Random isotopes in a harmonic Shastry–Sutherland lattice: the zero-point energy

Atoms of mass 1 on the infinite Shastry–Sutherland lattice (a square lattice with orthogonal diagonals in every second square) have one displacement x each. A site has 4 square bonds and 1 diagonal bond. A bond costs ½K(x_i − x_j)², with K = 1 (square) and 1 (diagonal). Independently, with probability 2/3, each atom has its mass multiplied by 9.
Bound the quantum ground-state energy per atom, e, with ħ = 1.

Bounds and ranges, including those in percent, are rounded outwards (lower ends down, upper ends up). Gaps and other percentages come from the printed bounds.

Let ξ = 1 or 1/9 be the factor on an atom's inverse mass, so that ξ_k = ⟨ξᵏ⟩ = 11/27, 83/243, 731/2187, 6563/19683, 59051/177147. With D the force-constant matrix in mass-weighted coordinates, e = ½ tr √D per atom. This is 1.07676 to 1.07679 if every ξ = 1, and 0.35892 to 0.35893 if every ξ = 1/9. It is jointly concave in the ξ's and, as a trace norm, jointly convex in their square roots. By Jensen's inequality, the uniform crystal with ξ = 11/27 gives e ≤ 0.6873, and that with ξ = 25/81 = ⟨√ξ⟩² gives e ≥ 0.5982. The latter is also the energy of two pure domains, up to rounding.

At most μ₀ = 1 mode per atom can have ω > 0. The moments μ_k = tr Dᵏ per atom are sums over closed walks on the atoms. Staying has the weight 5/m, and stepping along a bond −K/m. Using one atom j times brings a factor ξ_j:
μ₁ = 5ξ₁ = 55/27
μ₂ = 25ξ₂ + 5ξ₁² = 6830/729
μ₃ = 125ξ₃ + 75ξ₁ξ₂ − 6ξ₁³ = 339938/6561
μ₄ = 625ξ₄ + 500ξ₁ξ₃ + 255ξ₂² − 80ξ₁²ξ₂ + 8ξ₁⁴ ≈ 301.9191
μ₅ = 3125ξ₅ + 3125ξ₁ξ₄ + 3250ξ₂ξ₃ − 250ξ₁²ξ₃ − 280ξ₁ξ₂² + 110ξ₁³ξ₂ − 20ξ₁⁵ ≈ 1812.395

Now 2e sums ω over the modes, and μ_k sums ω²ᵏ. By Hölder's inequality, e ≤ ½√(μ₀μ₁) ≤ 0.7137 and e ≥ ½√(μ₁³/μ₂) ≥ 0.4749. Polynomials that are nonnegative for ω ≥ 0 and have no odd power beyond ω, summed over the modes, do better:
(ω − 1)²(ω − 2.5)²(ω² + 7ω + 14.75) = ω⁶ − 17ω⁴ + 138.1875ω² − 214.375ω + 92.1875 ≥ 0, so 428.75e ≤ 92.1875μ₀ + 138.1875μ₁ − 17μ₂ + μ₃, or e ≤ 0.6210.
ω(ω − 1.5)²(ω − 2.5)²(316ω³ + 2528ω² + 7201ω + 7680) = 316ω⁸ − 5597ω⁶ + 36387.25ω⁴ − 129135.9375ω² + 108000ω ≥ 0, so 216000e ≥ 129135.9375μ₁ − 36387.25μ₂ + 5597μ₃ − 316μ₄, or e ≥ 0.5404.

Such polynomials with n double roots need the moments up to μ_2n, and the best roots are Gauss nodes. The moments are exact, from an expansion in the fluctuations of ξ with the listed number of terms.
n | μ_2n/μ_(2n−1) | terms | e ≥ | e ≤ | gap/upper bound | seconds from n − 1 to n
2 | 5.83 | 271 | 0.549 | 0.616 | 11% | 0.003
3 | 6.14 | 1771 | 0.5870 | 0.6073 | 3.3% | 0.007
4 | 6.35 | 10593 | 0.5935 | 0.6053 | 1.9% | 0.03
5 | 6.50 | 60655 | 0.5958 | 0.6036 | 1.3% | 0.2
6 | 6.61 | 337151 | 0.5982 | 0.6029 | 0.78% | 1
7 | 6.70 | 1844055 | 0.59968 | 0.60258 | 0.48% | 5
In all, 0.59968 ≤ e ≤ 0.60258.

The random mixture lies 0.2% to 0.8% above two pure domains, so zero-point motion strictly favours demixing. At other probabilities, with n = 6 or the domains for the lower bound:
probability | μ₁ | μ₂ | e ≥ | e ≤ | excess over domains
0.1 | 41/9 | 3602/135 | 1.00501 | 1.00725 | 0.0005% to 0.2263%
0.25 | 35/9 | 590/27 | 0.8983 | 0.9016 | 0.1% to 0.5%
0.5 | 25/9 | 1150/81 | 0.7185 | 0.7231 | 0.08% to 0.74%
0.75 | 5/3 | 190/27 | 0.5383 (domains) | 0.5424 | at most 0.75%
0.9 | 1 | 134/45 | 0.43070 (domains) | 0.43316 | at most 0.58%